Sums of squares for the XXZ chain in a transverse field

Each site n ∈ ℤ has a spin ½, with Pauli matrices Xₙ, Yₙ, Zₙ, and

H = Σₙ [YₙYₙ₊₁ + ZₙZₙ₊₁ + 1.5 XₙXₙ₊₁ − 0.75 Zₙ].

Bound the ground-state energy per site, e, by writing H as a constant plus squares.

Bounds are rounded outwards (lower ones down, upper ones up), but values after ≈ are rounded to the nearest. Gaps come from the printed numbers.

Term by term, e ≥ −4.25. Anticommuting terms do better: (Y₁Y₂ + 1.5X₂X₃ − 0.75Z₂)² = 3.8125, which leaves Z₁Z₂, so e ≥ −√3.8125 − 1 ≥ −2.953.

A square A†A has a nonnegative mean, and a Pauli string's lies in [−1, 1]. Write ≃ for equality once summed over translates.
A = 1 − 6Z₂ − 3Z₃ − 3iX₁Y₂ + 2iY₁X₂ has A†A = 59 − 12Z₂ − 6Z₃ + 36X₁X₂ + 24Y₁Y₂ − 12Z₁Z₂ + 36Z₂Z₃ ≃ 59 − 18Z₁ + 36X₁X₂ + 24Y₁Y₂ + 24Z₁Z₂.
The summand of H is then ≃ (1/24) A†A − 59/24, so e ≥ −59/24 ≈ −2.4583.

A better choice:
B = 4 − 2Z₁ − 12Z₂ − 9Z₃ − 7Z₄ − 4Z₅ − 7iX₁Y₂ has B†B = 359 − 16Z₁ − 96Z₂ − 72Z₃ − 56Z₄ − 32Z₅ + 168X₁X₂ − 28Y₁Y₂ + 48Z₁Z₂ + 216Z₂Z₃ + 126Z₃Z₄ + 56Z₄Z₅ + 36Z₁Z₃ + 168Z₂Z₄ + 72Z₃Z₅ + 28Z₁Z₄ + 96Z₂Z₅ + 16Z₁Z₅ ≃ 359 − 272Z₁ + 168X₁X₂ − 28Y₁Y₂ + 446Z₁Z₂ + 276Z₁Z₃ + 124Z₁Z₄ + 16Z₁Z₅.
C = 1 + 6Z₁ + 9Z₂ − 12Z₃ − 8Z₄ − Z₅ − 9iX₂Y₃ + 9iY₂X₃ has C†C = 489 + 12Z₁ + 18Z₂ − 24Z₃ − 16Z₄ − 2Z₅ + 108Z₁Z₂ + 378X₂X₃ + 378Y₂Y₃ − 378Z₂Z₃ + 192Z₃Z₄ + 16Z₄Z₅ − 144Z₁Z₃ − 144Z₂Z₄ + 24Z₃Z₅ − 96Z₁Z₄ − 18Z₂Z₅ − 12Z₁Z₅ ≃ 489 − 12Z₁ + 378X₁X₂ + 378Y₁Y₂ − 62Z₁Z₂ − 264Z₁Z₃ − 114Z₁Z₄ − 12Z₁Z₅.
The summand of H is then ≃ 0.00263 B†B + 0.0028 C†C − 2.31337 − 0.00104 Z₁ − 0.00024 X₁X₂ + 0.01524 Y₁Y₂ + 0.00062 Z₁Z₂ + 0.01332 Z₁Z₃ − 0.00692 Z₁Z₄ − 0.00848 Z₁Z₅, so e ≥ −2.35923, after subtracting the sizes of the leftover strings.

Matrix-product states of bond dimension χ give e ≤ −2.089 (χ = 2), −2.121 (χ = 4) and −2.125 (χ = 8 to 32). From its unrounded means, the best has ⟨B†B⟩ = 41.3 and ⟨C†C⟩ = 30.4. With their weights these contribute 0.109 + 0.085 = 0.194 to its excess of about 0.234 over −2.35923, and the leftover strings the rest. The best product state found has −1.556, which puts the correlation energy at about 0.569. Gaps to −2.125 below are fractions of that.

A semidefinite program finds the best squares built from all strings, of limited length, in a window of sites, with leftover terms of H bounded by their size:

most factors | most sites spanned | window | strings | e ≥ | gap | time
1 | 1 | 4 | 13 | −3.50001 | 242% | 0.01 s
1 | 1 | 12 | 37 | −3.50001 | 242% | 0.02 s
2 | 2 | 4 | 40 | −2.352 | 40% | 0.02 s
2 | 2 | 10 | 112 | −2.190 | 11% | 0.09 s
2 | 3 | 6 | 100 | −2.227 | 18% | 0.07 s
3 | 3 | 4 | 112 | −2.352 | 40% | 0.05 s
3 | 3 | 6 | 208 | −2.209 | 15% | 0.5 s
2 | 3 | 10 | 184 | −2.181 | 9.8% | 0.4 s
3 | 3 | 8 | 304 | −2.180 | 9.7% | 3 s
3 | 4 | 6 | 397 | −2.207 | 14% | 3 s

So −2.180 ≤ e ≤ −2.125. The lower bound comes from the row (3, 3, 8), by a separate certificate that is not printed. The row (2, 3, 10) falls from −2.181 to −2.193 when the squares may not use Yₙ anywhere, −2.191 without Xₙ, −2.188 without Zₙ, −2.187 without YₙXₙ₊₁, −2.187 without XₙYₙ₊₁, −2.186 without ZₙXₙ₊₁, −2.186 without XₙZₙ₊₁ and −2.183 without XₙXₙ₊₁. Other strings, which it uses no more than these, were not tested.

uncertified mean | best row's optimum | trial state
YₙYₙ₊₁ | −0.550 | −0.518
ZₙZₙ₊₁ | −0.529 | −0.500
XₙXₙ₊₁ | −0.694 | −0.696
Zₙ | 0.079 | 0.085
ZₙZₙ₊₂ | 0.163 | 0.149
ZₙZₙ₊₃ | −0.127 | −0.089
ZₙZₙ₊₄ | 0.060 | 0.046